Boundary terms in a cluster bound for the periodic Anderson model on the two-leg ladder at n = 1

Spin-½ electrons move on an infinite one-dimensional lattice with sites A and B in each cell. Each site i also has a second orbital, labelled i′. Each cell's bonds, with the far end's cell offset in brackets, are of two types:
  α (legs): A–A(1), B–B(1)
  β (rungs): A–B
Each site has three bonds.

  H = −Σ_bonds t T_ij + Σ_sites [U₂ d_i′ + ε′ n_i′ − v T_ii′],

with T_ij = Σ_σ (c†_iσ c_jσ + h.c.), n_i = n_i↑ + n_i↓ and d_i = n_i↑ n_i↓. Here t = 1, U₂ = 2, ε′ = −1 and v = 0.75. There is n = 1 electron per site, and e is the ground-state energy per site.

Take the cluster A0 B0 A1, with sites numbered 1 to 3 in that order. Sites are named by position, so B1 is site B of cell 1. Which equalities between the means of equivalent operators raise its lower bound on e most, once the weights of H's own terms are optimized?

Bounds are rounded outwards (lower ones down, upper ones up). Gaps and percentages come from the printed numbers.

Averaging a ground state over the lattice's symmetries keeps its energy and gives equivalent terms equal means. All sites are equivalent. So if a cluster operator h has the same total coefficient, for each type of term, as one cell of H − μ Σ (n_i + n_i′), then 2e − 2μ = ⟨h⟩, which is at least the lowest level λ of h over all sectors of particle number and Sᶻ. Each bound has its own best μ, and a cluster's means refer to a mixture of the lowest states of h with the right density. The cluster has the bonds α 13, β 12. Equal weights give
  h = −0.5(T_11′ + T_22′ + T_33′) − 2 T_13 − T_12 + (4/3)(d_1′ + d_2′ + d_3′) − (2/3)(n_1′ + n_2′ + n_3′) − μ[(2/3)(n_1 + n_1′ + n_2 + n_2′ + n_3 + n_3′)],
and e ≥ −2.8440 at μ ≈ −1.13. The largest sector has 400 states. Some of the means that should agree are (uncertified)
  n_1′ 0.076, n_2′ 0.648, n_3′ 0.197;
  T_11′ 0.532, T_22′ 0.768, T_33′ 0.571;
  n_1 0.928, n_2 0.363, n_3 0.787.
The optimized weights, at μ = −1.26, round to
  h = −0.69 T_11′ − 0.13 T_22′ − 0.68 T_33′ − 2 T_13 − T_12 + 2.42 d_1′ + 0.01 d_2′ + 1.57 d_3′ − 0.09 n_1′ + 0.17 n_2′ + 0.44 n_3′ + 1.47 n_1 + 0.1 n_2 + 0.95 n_3.
With 0, 1, 2, … electrons the lowest levels are about 0.00, −1.43, −2.838, −2.839, −2.839, −2.800, −2.56, −2.29, −1.45, 0.44, 2.69, 6.37, 10.08. The proved minimum gives e ≥ [−2.8394 − 1.26 × 2]/2 = −2.6797. A separate certificate, not shown, has less rounded coefficients, and its own minimum over all particle numbers gives −2.6794.

Upper bounds come from trial states. Uncorrelated sites, filled at random so as to minimize just the on-site terms, have energy about −1.4014. A Hartree–Fock state in a doubled cell (local spins up to 0.14 per orbital, hardly any net spin) gives e ≤ −2.0613. Matrix-product states of bond dimension 16, 40 and 100 give e ≤ −1.9890, −2.0420 and −2.0707. A gap is the distance from a lower bound to −2.0707, relative to the energy −1.4014 + 2.0707 = 0.6693 gained over the uncorrelated sites.

If operators F and G are equivalent in the lattice, a multiple of F − G may be added to h, and the best one forces ⟨F⟩ = ⟨G⟩. We write Y_ij = Σ_σ (c†_iσ c_jσ + h.c.)(n_i,−σ − n_j,−σ)². For the five types of operator whose means disagree most, among simple ones on up to three orbitals, imposing just the most violated relation gives
  T_1′2 − T_12′, with mean 0.218: e ≥ −2.6755;
  T_1′3 − T_13′, with mean 0.196: e ≥ −2.6648;
  n_1 T_1′2 − n_2 T_12′, with mean 0.167: e ≥ −2.6757;
  n_1 T_1′3 − n_3 T_13′, with mean 0.152: e ≥ −2.6689;
  Y_11′ − Y_22′, with mean 0.128: e ≥ −2.6784.
Each step below makes such trials and keeps the best, reoptimizing all coefficients. An arrow is a translation, and ~ another symmetry.
step | F | G | their sites | ⟨F⟩, ⟨G⟩ before | both after | lower bound | its rise as a share of the starting gap
1 | T_1′3 | T_13′ | A0 A1 ~ A0 A1 | 0.679, 0.483 | 0.495 | −2.6648 | 2.4%
2 | T_1′2 | T_12′ | A0 B0 ~ A0 B0 | 0.751, 0.092 | 0.105 | −2.6382 | 4.4%
3 | T_2′3 | T_23′ | B0 A1 ~ B0 A1 | −0.060, −0.133 | −0.090 | −2.6357 | 0.4%
4 | n_3 n_3′ | n_2 n_2′ | A1 ~ B0 | 0.139, 0.087 | 0.143 | −2.6356 | 0.02%
5 | n_1′ T_12′ | n_2′ T_1′2 | A0 B0 ~ B0 A0 | 0.036, −0.012 | 0.037 | −2.6354 | 0.03%

At step 3 the largest mismatch, 0.131 between Y_33′ and Y_22′, would have gained 0.0008, against 0.0025 for the one kept.

Optimizing the weights of H's terms imposes 8 relations and gives −2.6794. Whole families (on any orbitals, primed or not), with S_i the spin at i, P_ij = c†_i↑ c†_i↓ c_j↓ c_j↑ + h.c., X_ij = Σ_σ (c†_iσ c_jσ + h.c.) n_i,−σ, S_ij = ½ c†_i σ c_j + h.c. (σ being the Pauli matrices) and R_kij = c†_k↑ c†_k↓ (c_i↓ c_j↑ + c_j↓ c_i↑) + h.c., add to that:
family | more relations | lower bound | share of that gap closed
+ T_ij | 3 | −2.6357 | 7.2%
+ n_k T_ij | 18 | −2.6471 | 5.3%
+ S_k·S_ij | 18 | −2.6534 | 4.3%
+ R_kij | 18 | −2.6575 | 3.6%
+ d_k T_ij | 18 | −2.6591 | 3.3%
+ Y_ij | 5 | −2.6639 | 2.5%
+ X_ij | 16 | −2.6653 | 2.3%
+ n_k S_i·S_j | 18 | −2.6701 | 1.5%
+ S_i·S_j | 5 | −2.6709 | 1.4%
+ n_i d_j | 16 | −2.6759 | 0.6%
+ n_i n_j | 5 | −2.6764 | 0.5%
+ P_ij | 5 | −2.6765 | 0.5%
+ n_k n_i n_j | 6 | −2.6775 | 0.3%
+ d_i | 2 | −2.6787 | 0.1%
+ d_k S_i·S_j | 18 | −2.6787 | 0.1%
+ d_i d_j | 5 | −2.6791 | 0.05%
+ the families on up to two orbitals together | 62 | −2.6346 | 7.4%
The first eight families' largest mismatches at the optimized weights are T_1′2 0.302 against T_12′ 0.084; n_1 T_1′2 0.056 against n_2 T_12′ −0.111; S_1·S_33′ −0.131 against S_3·S_11′ −0.189; R_311′ 0.244 against R_133′ 0.170; d_1 T_22′ 0.089 against d_2 T_11′ 0.046; Y_11′ 0.305 against Y_22′ 0.177; X_11′ 0.267 against X_22′ 0.158; n_1 S_2·S_2′ −0.009 against n_2 S_1·S_1′ −0.025.
The last row took 3 s from a warm start, and the five chosen relations reach 98% of its gain over their starting point.

The gap 0.5639 of the best bound splits among the terms of H by the difference of their uncertified means:
term | coefficient per site | mean in the bound | in the best trial state | part of the gap
d_i′ | 2 | 0.004 | 0.007 | 0.006
n_i′ | −1 | 0.266 | 0.392 | −0.126
T_ii′ | −0.75 | 0.655 | 0.824 | −0.127
T_ij on α bonds | −1 | 1.424 | 0.736 | 0.688
T_ij on β bonds | −0.5 | 0.922 | 0.677 | 0.123

Result: −2.6346 ≤ e ≤ −2.0707, a gap of 84%. The lower bound comes from adding the families on up to two orbitals together, by a separate certificate that is not shown. The best mean-field energy found, −2.0613, is too high by 0.0094 to 0.5733.